3-state Potts model on the hexagonal lattice of chains, with J₁, J₂, J₃ and J₅

The infinite hexagonal lattice of chains consists of the integer points (x, y, z), with metric R² = 3x² + 3xy + 3y² + 2z². Each site has one of 3 colours s, and H = Σ J δ(sᵢ, sⱼ), counting each pair once, with couplings labelled by symmetry class.

class | R² | example | pairs per site
1 | 2 | (0,0,0) to (0,0,1) | 1
2 | 3 | (0,0,0) to (1,0,0) | 3
3 | 5 | (0,0,0) to (1,0,1) | 6
5 | 9 | (0,0,0) to (1,1,0) | 3

Bound the ground-state energy per site, E₀, for (J₁, J₂, J₃, J₅) = (5, 4, 4, 1), (5, 3, 2, −1), (20, 2, −3, −11) and (10, 6, 1, 1).

With spatial averages P = ⟨δ(sᵢ, sⱼ)⟩, the energy per site is E = J₁P₁ + 3J₂P₂ + 6J₃P₃ + 3J₅P₅. An inequality that holds in every state of a small cluster can be averaged over all the cluster's symmetry images. That makes it a linear constraint on these moments in any configuration, periodic or not. Below, a, b, c, … are the values on a cluster's sites, in order, and brackets give the classes of their pairs. Each step adds a constraint that the last optimum violates, and minimizes E again. The steps were picked from a wider search, with the final certificate known.

For (5, 4, 4, 1), E = 5P₁ + 12P₂ + 24P₃ + 3P₅. Term by term, E ≥ 0 at the moments (P₁, P₂, P₃, P₅) = (0, 0, 0, 0).
On the tetrahedron a (0,0,0), b (0,1,0), c (0,0,1), d (1,0,1) [ac in class 1; ab, cd in 2; ad, bc, bd in 3], unit weights give ⟨Σ N²⟩ = 4 + 2P₁ + 4P₂ + 6P₃ ≥ 4+1+1, or L₁ = −1 + P₁ + 2P₂ + 3P₃ ≥ 0. Here N is the total weight of the sites of one colour, and 3 integers with a given sum have the least Σ N² when as equal as possible. It was −1 at the last optimum; now linear programming gives E ≥ 5 at (1, 0, 0, 0).
On the tetrahedron a (0,0,0), b (1,1,0), c (1,0,1), d (0,1,1) [cd in 2; ac, ad, bc, bd in 3; ab in 5], unit weights give ⟨Σ N²⟩ = 4 + 2P₂ + 8P₃ + 2P₅ ≥ 4+1+1, or L₂ = −1 + P₂ + 4P₃ + P₅ ≥ 0. It was −1; now E ≥ 36/5 at (0, 1/5, 1/5, 0).
On the tetrahedron a (1,−1,0), b (−1,0,0), c (0,1,0), d (0,0,1) [ad, bd, cd in 3; ab, ac, bc in 5], unit weights give ⟨Σ N²⟩ = 4 + 6P₃ + 6P₅ ≥ 4+1+1, or L₃ = −1 + 3P₃ + 3P₅ ≥ 0. It was −2/5; now E ≥ 22/3 at (0, 1/3, 1/9, 2/9).
On a (0,0,0), b (1,0,0), c (0,1,0), d (0,0,1), e (1,0,1) [ad, be in 1; ab, ac, bc, de in 2; ae, bd, cd, ce in 3], unit weights give ⟨Σ N²⟩ = 5 + 4P₁ + 8P₂ + 8P₃ ≥ 4+4+1, or L₄ = −1 + P₁ + 2P₂ + 2P₃ ≥ 0. It was −1/9; now E ≥ 15/2 at (0, 1/2, 0, 1/2).
On a (0,0,0), b (1,0,0), c (1,1,0), d (1,0,1), e (0,1,1), with [ab] for δ(a, b), add these lines, whose means follow the arrows:
  2[bd] → 2P₁
  2[de] + [ab] + [bc] → 4P₂
  2([ad] + [ae] + [be] + [cd] + [ce]) → 10P₃
  [ac] → P₅
Over 3⁵ states the least sum is 3, so L₅ = −3 + 2P₁ + 4P₂ + 10P₃ + P₅ ≥ 0. It was −1/2; now E ≥ 8 at (1/5, 4/15, 2/15, 1/5).
The certificate is E − 8 = 2L₂ + 3L₄ + L₅, in which no term is negative. From above, a search of periodic cells suggests colour 1 where x − y ≡ 0 mod 3; colour 2 for 2; otherwise colour 3 (3-site cell). Per cell 3 of 3, 0 of 9, 0 of 18 and 9 of 9 pairs are alike, and the moments are (1, 0, 0, 1), so E₀ = 8.
Relative to the ordering energy (a uniformly random configuration’s energy minus this one’s), 44/3 − 8 = 20/3, the gap went 120%, 45%, 12%, 10%, 7.5%, 0, and dropping one constraint reopens it to 8.0% (L₂), 10% (L₄) or 7.5% (L₅). The simpler choice of colour 1 where z ≡ 0 mod 2; otherwise colour 2 (2-site cell) has moments (0, 1, 0, 1), so the certificate's nonzero terms are L₂ = 1, L₄ = 1 and L₅ = 2, and it lies 2·1 + 3·1 + 2 = 7 above the lower bound.

For (5, 3, 2, −1), E = 5P₁ + 9P₂ + 12P₃ − 3P₅. With L₁ to L₅, E ≥ 3/2 at (0, 1/2, 0, 1).
On a (0,0,0), b (1,0,0), c (0,1,0), d (0,0,1), e (1,0,1), add:
  2([ad] + [be]) → 4P₁
  2[de] + [ab] + [ac] + [bc] → 5P₂
  2([ae] + [bd] + [cd] + [ce]) → 8P₃
Over 3⁵ states the least sum is 3, so L₆ = −3 + 4P₁ + 5P₂ + 8P₃ ≥ 0. It was −1/2; now E ≥ 5/3 at (1/3, 1/3, 0, 1).
The certificate is E − 5/3 = (11/3)L₄ + (1/3)L₆ + 2P₃ + 3(1 − P₅). Take colour 1 where 2x − 2y + 3z ≡ 0, 2 mod 6; colour 2 for 3, 5; otherwise colour 3 (6-site cell). Per cell 2 of 6, 6 of 18, 0 of 36 and 18 of 18 pairs are alike, which matches the optimum, so E₀ = 5/3.
Relative to the ordering energy, 23/3 − 5/3 = 6, the gap went 2.8%, 0, and dropping one constraint reopens it to 6.9% (L₄) or 2.8% (L₆). For general couplings the multipliers are (12J₂ − 5J₁)/3 on L₄, (2J₁ − 3J₂)/3 on L₆, 6J₃ − 2J₁ on P₃ and −3J₅ on (1 − P₅). Varying J₃ alone, the proof holds for J₃ ≥ 5/3. Below 5/3 the structure is beaten by colour 1 where 2x − 2y + 3z ≡ 0, 2 mod 6; colour 2 for 1, 3; otherwise colour 3 (6-site cell), with moments (0, 1/3, 1/6, 1).

For (20, 2, −3, −11), E = 20P₁ + 6P₂ − 18P₃ − 33P₅. With L₁ to L₆, E ≥ −51 at (0, 0, 1, 1).
On (0,0,0), (0,1,0), (1,0,1) [ab in 2; ac, bc in 3], weights 1, 1, −1 give ⟨Σ N²⟩ = 3 + 2P₂ − 4P₃ ≥ 1, or L₇ = 1 + P₂ − 2P₃ ≥ 0. It was −1; now E ≥ −45 at (0, 1, 1, 1).
On (0,0,0), (1,0,0), (0,0,1) [ac in 1; ab in 2; bc in 3], weights 1, −1, 1 give ⟨Σ N²⟩ = 3 + 2P₁ − 2P₂ − 2P₃ ≥ 1, or L₈ = 1 + P₁ − P₂ − P₃ ≥ 0. It was −1; now E ≥ −43 at (0, 1/3, 2/3, 1).
The certificate is E + 43 = 8L₇ + 2L₈ + 18P₁ + 33(1 − P₅). Take colour 1 where 2x − 2y + 3z ≡ 0, 1, 2 mod 6; otherwise colour 2 (6-site cell). Per cell 0 of 6, 6 of 18, 24 of 36 and 18 of 18 pairs are alike, which matches the optimum, so E₀ = −43.
Relative to the ordering energy, −25/3 + 43 = 104/3, the gap went 23%, 5.8%, 0, and dropping one constraint reopens it to 23% (L₇) or 5.8% (L₈). As P₃ = 2/3 − (1/3)L₇ − (1/3)L₈ + (1/3)P₁, any configuration within ε of E₀ has 2/3 − (1/6)ε ≤ P₃ ≤ 2/3 + (1/54)ε.

For (10, 6, 1, 1), E = 10P₁ + 18P₂ + 6P₃ + 3P₅. With L₁ to L₈, E ≥ 3 at (0, 0, 1/2, 0).
On the rhombus a (0,0,0), b (1,0,0), c (0,1,0), d (1,1,0) [ab, ac, bc, bd, cd in 2; ad in 5], unit weights give ⟨Σ N²⟩ = 4 + 10P₂ + 2P₅ ≥ 4+1+1, or L₉ = −1 + 5P₂ + P₅ ≥ 0. It was −1; now E ≥ 65/12 at (0, 7/36, 11/36, 1/36).
On the centred triangle a (1,−1,0), b (−1,0,0), c (0,0,0), d (0,1,0) [ac, bc, cd in 2; ab, ad, bd in 5], unit weights give ⟨Σ N²⟩ = 4 + 6P₂ + 6P₅ ≥ 4+1+1, or L₁₀ = −1 + 3P₂ + 3P₅ ≥ 0. It was −1/3; now E ≥ 11/2 at (0, 1/6, 1/3, 1/6).
On a (1,−1,0), b (0,0,0), c (1,0,0), d (2,0,0), e (0,1,0), f (1,1,0), g (1,−1,1), k (0,0,1), l (1,0,1), m (2,0,1), o (0,1,1), p (1,1,1), add:
  3([bk] + [fp]) + 2([ag] + [cl] + [dm] + [eo]) → 14P₁
  7([ce] + [lo]) + 5([bc] + [be] + [cf] + [ef] + [kl] + [ko] + [lp] + [op]) + 3([ab] + [df] + [gk] + [mp]) + 2([ac] + [cd] + [gl] + [lm]) → 74P₂
  2([bl] + [bo] + [ck] + [co] + [cp] + [ek] + [el] + [ep] + [fl] + [fo]) + [ak] + [bg] + [dp] + [fm] → 24P₃
  3([bf] + [kp]) + 2([ae] + [de] + [go] + [mo]) − ([ad] + [gm]) → 12P₅
  [bp] + [fk] − ([am] + [dg]) → 0, in a further class 6′, with R² = 11
Over 3¹² states the least sum is 24, so L₁₁ = −12 + 7P₁ + 37P₂ + 12P₃ + 6P₅ ≥ 0. It was −5/6; now E ≥ 112/19 at (0, 4/19, 11/38, 7/57).
On the sites of L₁₁, add:
  5([bk] + [fp]) + 4([cl] + [eo]) + [ag] + [dm] → 20P₁
  12([ce] + [lo]) + 8([bc] + [be] + [cf] + [ef] + [kl] + [ko] + [lp] + [op]) + 4([ab] + [ac] + [cd] + [df] + [gk] + [gl] + [lm] + [mp]) → 120P₂
  4([bl] + [bo] + [ck] + [co] + [cp] + [ek] + [el] + [ep] + [fl] + [fo]) + 2([ak] + [bg] + [dp] + [fm]) → 48P₃
  5([bf] + [kp]) + 4([ae] + [de] + [go] + [mo]) → 26P₅
  2([bp] + [fk]) − 2([am] + [dg]) → 0, in class 6′
Over 3¹² states the least sum is 44, so L₁₂ = −22 + 10P₁ + 60P₂ + 24P₃ + 13P₅ ≥ 0. It was −47/57; now E ≥ 645/109 at (0, 18/109, 73/218, 34/109).
On a cluster of 12 sites, optimized weights (not listed), checked on all 3¹² states, give L₁₃ = −124 + 76P₁ + 274P₂ + 165P₃ + 70P₅ ≥ 0. It was −363/218; now E ≥ 882/149 at (0, 24/149, 56/149, 38/149).
The certificate is E − 882/149 = (742/1639)L₁₁ + (25/1639)L₁₂ + (2/1639)L₁₃ + (10794/1639)P₁. Take colour 1 where x − y − z ≡ 0 mod 3; colour 2 for 2; otherwise colour 3 (3-site cell). Per cell 0 of 3, 0 of 9, 9 of 18 and 9 of 9 pairs are alike, and the moments are (0, 0, 1/2, 1), so 882/149 ≤ E₀ ≤ 6. The gap, (25/1639)·3 + (2/1639)·(57/2) = 12/149, comes from L₁₂ = 3 and L₁₃ = 57/2. The search did not close it.
Relative to the ordering energy, 37/3 − 6 = 19/3, the gap went 47%, 9.2%, 7.9%, 1.7%, 1.3%, 1.3%, and dropping one constraint widens it to 4.9% (L₁₁). Dropping another loses only 0.035% (L₁₂) or 0.032% (L₁₃) of that energy. The simpler choice of colour 1 where y + z ≡ 0 mod 2; otherwise colour 2 (2-site cell) has moments (0, 1/3, 2/3, 1/3), so the certificate's nonzero terms are L₁₁ = 31/3, L₁₂ = 55/3 and L₁₃ = 302/3, and it lies (742/1639)·(31/3) + (25/1639)·(55/3) + (2/1639)·(302/3) = 757/149 above the lower bound.

The searches whose results were kept took 2 s.